Particular solutions in a convex triangle

The vertices are A(0, 0), B(6, 0) and C(3, 4), anticlockwise. Enclose the lowest eigenvalues of the continuum −∇² with hard walls.

Bounds are rounded outwards (lower ones down, upper ones up), and the relative error ε is rounded up.

In polar coordinates about a corner, with θ = 0 on the next side and continuous across the polygon, write [ν] = J_ν(1.39r) sin νθ. If ν is a multiple of 180°/angle, this vanishes on both adjacent sides. The sum u of the terms below solves −∇²u = 1.39²u exactly, and is fitted to be small on the walls. Every fit starts from an accurate finite-element estimate of the level.

corner | angle | terms | r, θ at (3, 1.4) | value there
A | 53.13° | 0.02[3.388] | 3.311, 25.0° | 0.0084
B | 53.13° | 0.02[3.388] | 3.311, 28.1° | 0.0084
C | 73.74° | 2.15[2.441] + 1.22[7.323] | 2.600, 36.9° | 0.9830

side | u at its midpoint, corner by corner | proved bound on its size along the side
AB | 0.0063 | 0.0064
BC | 0.00004 | 0.0019
CA | 0.00004 | 0.0019

On the disc of radius 1.4 about (3, 1.4), the angular mean of u is 1.000 J₀(1.39r), whose square integrates to 1.000²π×1.4²(J₀² + J₁²), with J₀ = 0.255 and J₁ = 0.580 at the rim. So ‖u‖ ≥ 1.57. Then ε = (wall maximum)√area/‖u‖ ≤ 0.0064√12/1.57 ≤ 0.015, and Moler–Payne puts a level between 1.39²/(1 ± ε), in [1.903, 1.962]. It is λ₁, since finite elements prove λ₂ ≥ 4.16. Longer sums, with the wavenumber refitted, give:

terms | relative error ε | lower | upper | time
8 | 0.013 | 1.908 | 1.959 | 50 ms
16 | 0.0011 | 1.9316 | 1.9359 | 70 ms
24 | 7.6×10⁻⁵ | 1.93359 | 1.93389 | 90 ms
32 | 1.4×10⁻⁵ | 1.933713 | 1.933768 | 0.1 s
40 | 7.3×10⁻⁶ | 1.933726 | 1.933755 | 0.1 s
48 | 2.5×10⁻⁶ | 1.9337357 | 1.9337455 | 0.2 s

With one corner left out and all 24 terms placed at the others, ε is 0.00036 without C (ν = 2.441), 1.4×10⁻⁵ without A (ν = 3.388) and 1.4×10⁻⁵ without B (ν = 3.388).

Higher levels are enclosed in the same way, and numbered by finite-element bounds on their neighbours.

level | the one before ≤ | the next ≥ | ε, 48 terms | enclosure
2 | 1.94 | 4.76 | 6.5×10⁻⁶ | 4.198894 to 4.198950
3 | 4.20 | 7.11 | 9.7×10⁻⁶ | 4.809655 to 4.809749
4 | 4.81 | 8.05 | 4.7×10⁻⁵ | 7.22172 to 7.22240